Model of an ion on its second red and first blue sidebands with a Kerr term: bounds on ⟨σz⟩

A doublet (σz = ±1, σ₊ = σ₋† = |↑⟩⟨↓|) couples to an untruncated oscillator a. In units of a's quantum,
H = a†a + 1.5σz + 0.02a†²a² + 0.25(a²σ₊ + a†²σ₋) + 1.5(a†σ₊ + aσ₋).
Enclose ⟨σz⟩ in the lowest of the states that H connects to |0,↓⟩ (no quanta).

Bounds are rounded outwards (lower ones down, upper ones up), and pivots are rounded down. Widths come from the printed numbers.

a²σ₊ annihilates |0,↓⟩, and a†σ₊ and a†²σ₋ alternately generate |0,↓⟩, |1,↑⟩, |3,↓⟩, |4,↑⟩, |6,↓⟩, …. In this chain d(n) = ⟨n|H|n⟩ and β(n) = ⟨n−1|H|n⟩², counting sites from 0.
|3j,↓⟩: d(2j) = 3j − 1.5 + 0.02(3j)(3j−1) = 0.18j² + 2.94j − 1.5, β(2j) = 0.0625(3j)(3j−1).
|3j+1,↑⟩: d(2j+1) = (3j+1) + 1.5 + 0.02(3j+1)(3j) = 0.18j² + 3.06j + 2.5, β(2j+1) = 2.25(3j+1).
Thus d = −1.5, 2.5, 1.62, 5.74, 5.1, 9.34, 8.94, 13.3, … and β = 0, 2.25, 0.375, 9, 1.875, 15.75, 4.5, 22.5, ….

The lowest state is a trial state for H + εσz, whose lowest level therefore obeys E(ε) ≤ E(0) + ε⟨σz⟩. So E(0) is needed from above, and E(±ε) from below. The state ψ = (200, −69, 17, −7, 1) has Σψ² = 45100 and Σdψ² = −60000 + 11902.5 + 468.18 + 281.26 + 5.1 = −47342.96, and the links subtract 2(13800√2.25 + 1173√0.375 + 119√9 + 7√1.875) ≥ 43569.7, so ⟨H⟩ ≤ (−47342.96 − 43569.7)/45100 ≤ −2.0158. Its own value of σz, (−40000 + 4761 − 289 + 49 − 1)/45100 ≈ −0.787, is no bound.

For ε = 0.05, d(2j) = 0.18j² + 2.94j − 1.55 and d(2j+1) = 0.18j² + 3.06j + 2.55. For any weight q > 0, a link can lower the energy by at most qψ(n)² + (β/q)ψ(n−1)², by a completed square. So H ≥ diag R, with R(n) = d(n) − q(n) − β(n+1)/q(n+1) and q(0) = 0. The weights q(2j) = 0.625(3j) and q(2j+1) = 1.25(3j+1) give
R(2j) = 0.18j² + 2.94j − 1.55 − 0.625(3j) − 1.8 = 0.18j² + 1.065j − 3.35,
R(2j+1) = 0.18j² + 3.06j + 2.55 − 1.25(3j+1) − 0.1(3j+2) = 0.18j² − 0.99j + 1.1.
Beyond site 4, R(n) ≥ R(7) = −0.25 ≥ x = −2.0557, so there the pivots of H − x, eliminated inwards by p(n) = d(n) − x − β(n+1)/p(n+1), are at least q(n). From q(5) = 8.75, rounding down:
p(4): 7.1057 − 15.75/8.75 → 5.3057
p(3): 7.8457 − 1.875/5.3057 → 7.4923
p(2): 3.6257 − 9/7.4923 → 2.4244
p(1): 4.6057 − 0.375/2.4244 → 4.451
p(0): 0.5057 − 2.25/4.451 → 0.0001
All are positive, so E(0.05) ≥ −2.0557.

For ε = −0.05, d(2j) = 0.18j² + 2.94j − 1.45 and d(2j+1) = 0.18j² + 3.06j + 2.45. The same q gives R(2j) = 0.18j² + 1.065j − 3.25 and R(2j+1) = 0.18j² − 0.99j + 1. Beyond site 4, R(n) ≥ R(7) = −0.35 ≥ x = −1.9769, and from q(5) = 8.75:
p(4): 7.1269 − 15.75/8.75 → 5.3269
p(3): 7.6669 − 1.875/5.3269 → 7.3149
p(2): 3.6469 − 9/7.3149 → 2.4165
p(1): 4.4269 − 0.375/2.4165 → 4.2717
p(0): 0.5269 − 2.25/4.2717 → 0.0001
So E(−0.05) ≥ −1.9769.

Hence ⟨σz⟩ ≥ (−2.0557 + 2.0158)/0.05 = −0.798 and ⟨σz⟩ ≤ (−2.0158 + 1.9769)/0.05 = −0.778. With more digits in the energies:
last site kept | ε | lower | upper | width/range of σz
2 | ±0.1 | −0.91 | −0.67 | 0.12
2 | ±0.01 | −1.85 | 0.28 | 1.1
2 | ±0.001 | −11.5 | 9.9 | 11
4 | ±0.1 | −0.797 | −0.778 | 0.0095
4 | ±0.01 | −0.799 | −0.777 | 0.011
4 | ±0.001 | −0.89 | −0.69 | 0.10
9 | ±0.1 | −0.796 | −0.779 | 0.0085
9 | ±0.01 | −0.7887 | −0.7871 | 8.0e-4
9 | ±0.001 | −0.78798 | −0.78781 | 8.5e-5

The curvature −E″(0) ≈ 0.16 adds about 0.16|ε| to the width at small ε, while errors in the energies are divided by |ε|. From the row with last site 9 and ε = ±0.001, −0.78798 ≤ ⟨σz⟩ ≤ −0.78781.